Is there a gap in a qutrit chain with the moves 10 ↔ 20 and 11 ↔ 21?

Each site of an infinite chain has the states |0⟩, |1⟩, |2⟩, and H = Σhᵢ, where hᵢ acts on 2 consecutive sites as P₁ + P₂ + P₃, with orthogonal projectors on
P₁: |10⟩ − 2|20⟩
P₂: |11⟩ − 2|21⟩
P₃: the span of |02⟩, |12⟩
Bound Δ, the infimum of the positive spectrum over all finite defects and domain walls between zero-energy states.

All bounds are rounded outwards (lower ones down, upper ones up). The percentage width comes from the printed bounds, as does the percentage after “at least”, which is rounded down.

The moves conserve the count N(1) + N(2). Up to period 3, the repeating patterns on which no term acts are 0 and 2.

Upper bounds. H maps a finite defect in such patterns only to other shapes and positions of it, and any positive level among these is at least Δ. A search of hundreds of defects for low levels gave these examples:
- …000 10 222… and …000 20 222… form a closed class, which stays in place. On it 5H = [[6,−2], [−2,14]]. Here the lowest level is (10 − 2√5)/5 ≤ 1.106.
- …000 222… cannot move. On it H = 1.
- …000 1 000… and …000 2 000… form a closed class, which stays in place. On it 5H = [[1,−2], [−2,9]]. Here the lowest level is (5 − 2√5)/5 ≤ 0.105573.

On 3 sites, h₁+h₂ splits the strings on which it acts into connected classes:
002 (and 3 more with this spectrum): 1
010 020 (and 1 more with this spectrum): [[1,−2], [−2,9]]/5, characteristic polynomial 5x² − 10x + 1, eigenvalues (5 − 2√5)/5, (5 + 2√5)/5
100 200 (and 1 more with this spectrum): [[1,−2], [−2,4]]/5, eigenvalues 0, 1
102 202 (and 1 more with this spectrum): [[6,−2], [−2,9]]/5, eigenvalues 1, 2
110 120 210 220 (and 1 more with this spectrum): [[2,−2,−2,0], [−2,9,0,0], [−2,0,5,−2], [0,0,−2,4]]/5, characteristic polynomial 125x⁴ − 500x³ + 625x² − 250x + 16, eigenvalues 0.0784, 0.612, 1.39, 1.92

A short certificate, checked exactly, is M = 0.37{h₁,h₂} + 0.63{h₂,h₃} + {h₁,h₃} + ΣᵢΣ_P aᵢ(P) Pᵢ ≥ 0, where h = ΣP:
projector | a₁, a₂, a₃ | 1 − Σa
P₁ | 0.01, 0.45, 0.49 | 0.05
P₂ | 0.15, 0.3, 0.5 | 0.05
P₃ | 0.29, 0.65, 0.01 | 0.05
The anticommutators have total weight 1 at each distance up to 2, as in H², and farther terms commute and have products ≥ 0. So the translates of M add up to at most H² − 0.05H, and Δ ≥ 0.05.

Lower bounds. Let εₘ be the least nonzero level of m consecutive terms with open ends. Terms more than 1 apart commute, so their products are ≥ 0, and ‖h‖ ≤ 1. Squaring the block and adding its translates, as Knabe did, then gives Δ ≥ (mεₘ − 1)/(m − 1), which no length below makes positive. Gosset and Mozgunov's weights j(m + 1 − j) on the terms give (75/77)(ε₈ − 1/15) at m = 8. More flexibly, a semidefinite program makes Σᵢⱼhᵢhⱼ/(m − |i − j|) − γΣhᵢ/m + Y⊗1 − 1⊗Y ≥ 0 on the block, where Y acts on the excited states of m − 1 terms, within each class of strings that they connect. Over all translates Y cancels and only distant products are missing, so H² ≥ γH and Δ ≥ γ.
m | largest matrix | εₘ ≥ | in the class of | Gosset–Mozgunov | unknowns in Y | γ | seconds
2 | 4 | 0.0784 | 110 | none | 4 | fails (≈ −0.23) | 0.01
3 | 8 | 0.0784 | 1100 | none | 38 | 0.105572 | 0.07
4 | 16 | 0.0784 | 11000 | none | – | not run | 0.02
5 | 32 | 0.0784 | 110000 | none | – | not run | 0.04
6 | 64 | 0.0784 | 1100000 | none | – | not run | 0.1
7 | 128 | 0.0784 | 11000000 | none | – | not run | 0.3
8 | 256 | 0.0784 | 110000000 | 2/175 | – | not run | 0.9

What mattered at m = 3. Each version of that inequality is limited by a worst block state (uncertified), whose products at distance 0, 1, … add up to about the best γ, in units of its energy. With Y = 0 it has 50, 50, ≈0% of its energy on successive terms (averaged over degenerate states), whereas Y forces equal shares.
version | % of its energy in the leading parts of h | products by distance | γ
Y = 0 | P₁: 50, P₃: 46, P₂: 4 | 1.000, −1.382, ≈0 | none
no products beyond distance 1 | P₁: 50, P₃: 50 | 1.000, −0.894 | 0.105572
full | P₁: 50, P₃: 50 | 1.000, −0.894, ≈0 | 0.105572

So 0.105572 ≤ Δ ≤ 0.105573, a width of under 0.001% of the upper bound. The level ε₈ ≤ 0.0785, with 50, 50, ≈0, ≈0, ≈0, ≈0, ≈0, ≈0% of its energy on successive terms (averaged over its degenerate states), lies at least 25% below Δ: the ends put it inside the bulk gap.